The Neumann gap of a polyomino of 24 squares

· · · A · · · ·
· · B C · · · ·
· D E F G H I ·
J K L M N O P Q
R S T U · V · ·
· W · X · · · ·

With ∂ψ/∂n = 0 on the boundary of these 24 unit squares, the continuum −∇² has λ₁ = 0. Bound λ₂. Refine the bounds with high-order elements.

Bounds are rounded outwards (lower ones down, upper ones up). Widths come from the printed bounds.

Let m be the mean of ψ on a square. Over adjacent pairs, Σ(m − m′)² ≤ ∫|∇ψ|², and the variance within the squares is at most ∫|∇ψ|²/π². Adding the variances between and within them gives 1/λ₂ ≤ 1/a + 1/π², where a is the gap of the squares' graph Laplacian.

Dropping BE, DK, EL, GN, HO, IP, RS, ST and TU leaves a tree. Join every pair of squares by its path. By Cauchy–Schwarz, 24/a is at most the largest total length of the paths through one link.

link | smaller side | sizes | each side's summed distances to it | total length
FM | ABCDEFGHI | 9, 15 | 14, 35 | 9×15 + 15×14 + 9×35 = 660
LM | JKLRSTW | 7, 17 | 12, 39 | 7×17 + 17×12 + 7×39 = 596
KL | JKRSW | 5, 19 | 6, 57 | 5×19 + 19×6 + 5×57 = 494
MN | NOPQV | 5, 19 | 8, 45 | 5×19 + 19×8 + 5×45 = 472
NO | OPQV | 4, 20 | 4, 64 | 4×20 + 20×4 + 4×64 = 416
FG | GHI | 3, 21 | 3, 58 | 3×21 + 21×3 + 3×58 = 300
CF | ABC | 3, 21 | 2, 59 | 3×21 + 21×2 + 3×59 = 282
OP | PQ | 2, 22 | 1, 85 | 2×22 + 22×1 + 2×85 = 236
GH | HI | 2, 22 | 1, 79 | 2×22 + 22×1 + 2×79 = 224
JK | JR | 2, 22 | 1, 79 | 2×22 + 22×1 + 2×79 = 224
KS | SW | 2, 22 | 1, 79 | 2×22 + 22×1 + 2×79 = 224
EF | DE | 2, 22 | 1, 61 | 2×22 + 22×1 + 2×61 = 188
MU | UX | 2, 22 | 1, 55 | 2×22 + 22×1 + 2×55 = 176
PQ | Q | 1, 23 | 0, 107 | 23 + 107 = 130
HI | I | 1, 23 | 0, 101 | 23 + 101 = 124
JR | R | 1, 23 | 0, 101 | 23 + 101 = 124
SW | W | 1, 23 | 0, 101 | 23 + 101 = 124
OV | V | 1, 23 | 0, 87 | 23 + 87 = 110
DE | D | 1, 23 | 0, 83 | 23 + 83 = 106
AC | A | 1, 23 | 0, 81 | 23 + 81 = 104
BC | B | 1, 23 | 0, 81 | 23 + 81 = 104
UX | X | 1, 23 | 0, 77 | 23 + 77 = 100
LT | T | 1, 23 | 0, 67 | 23 + 67 = 90

So a ≥ 2/55 and λ₂ ≥ 0.0362. The full Laplacian has the diagonal (1, 2, 3, 2, 4, 4, 3, 3, 2, 2, 4, 4, 4, 3, 4, 3, 1, 2, 4, 3, 3, 1, 1, 1). With 0.139 taken off it, the pivots are 0.861, 1.86, 1.16, 1.86, 2.54, 2.16, 2.40, 2.44, 1.45, 1.86, 2.62, 2.62, 2.51, 1.63, 2.29, 1.28, 0.077, 1.06, 0.821, −6.06, 6.58, 0.747, 0.104, 0.039. Only T's is negative, so a > 0.139 and λ₂ ≥ 0.137. From above, try a bilinear ψ with these corner values:

  ·   ·   ·  −4  −4   ·   ·   ·   ·
  ·   ·  −5  −4  −3   ·   ·   ·   ·
  ·  −9  −7  −4   1  11  17  20   ·
−14 −11  −9  −4   3  11  18  22  24
−14 −13 −10  −6   0  13  18  22  24
−14 −14 −12  −7  −6  17  16   ·   ·
  · −14 −14  −7  −7   ·   ·   ·   ·

Summed from A to X, ∫|∇ψ|² = (4 + 34 + 94 + 48 + 106 + 226 + 496 + 256 + 88 + 34 + 52 + 136 + 292 + 688 + 226 + 96 + 24 + 4 + 52 + 136 + 172 + 66 + 16 + 4)/6 = 1675/3, ∫ψ² = (508 + 916 + 268 + 2940 + 1348 + 148 + 1768 + 7438 + 13384 + 6100 + 4186 + 1960 + 256 + 1978 + 8212 + 14448 + 19056 + 6808 + 5428 + 2824 + 892 + 9240 + 6568 + 1642)/36 = 29579/9 and ∫ψ = 1. Without its mean, ψ gives λ₂ ≤ 0.170. On triangles of diameter h, Crouzeix–Raviart elements with Liu's correction, and conforming linear ones, give these lower and upper bounds:

h | edges | lower | upper | width/upper | time
1 | 160 | 0.145 | 0.171 | 15% | 10 ms
1/2 | 608 | 0.1527 | 0.1628 | 6.2% | 20 ms
1/4 | 2368 | 0.1556 | 0.1596 | 2.5% | 40 ms
1/8 | 9344 | 0.1568 | 0.1584 | 1.0% | 0.4 s (also bounding λ₃ to λ₆)

The finest mesh also proves λ₃ ≥ ρ = 0.371. For a normalized trial state u of energy Λ < ρ and a field σ with div σ = −Λu and σ·n = 0 on the walls, let η² = ∫|σ − ∇u|². Lehmann–Goerisch gives 1/λ₂ ≤ 1/Λ + ρη²/(Λ²(ρ − Λ)).

degree | triangles | η² | lower | upper Λ | width/upper | time
2 | 96 | 0.0031 | 0.1545 | 0.1598 | 3.3% | 20 ms
3 | 360, graded | 3.93×10⁻⁵ | 0.157528 | 0.157597 | 0.044% | 40 ms
4 | 624, graded | 1.1×10⁻⁶ | 0.1575671 | 0.1575691 | 0.0013% | 0.1 s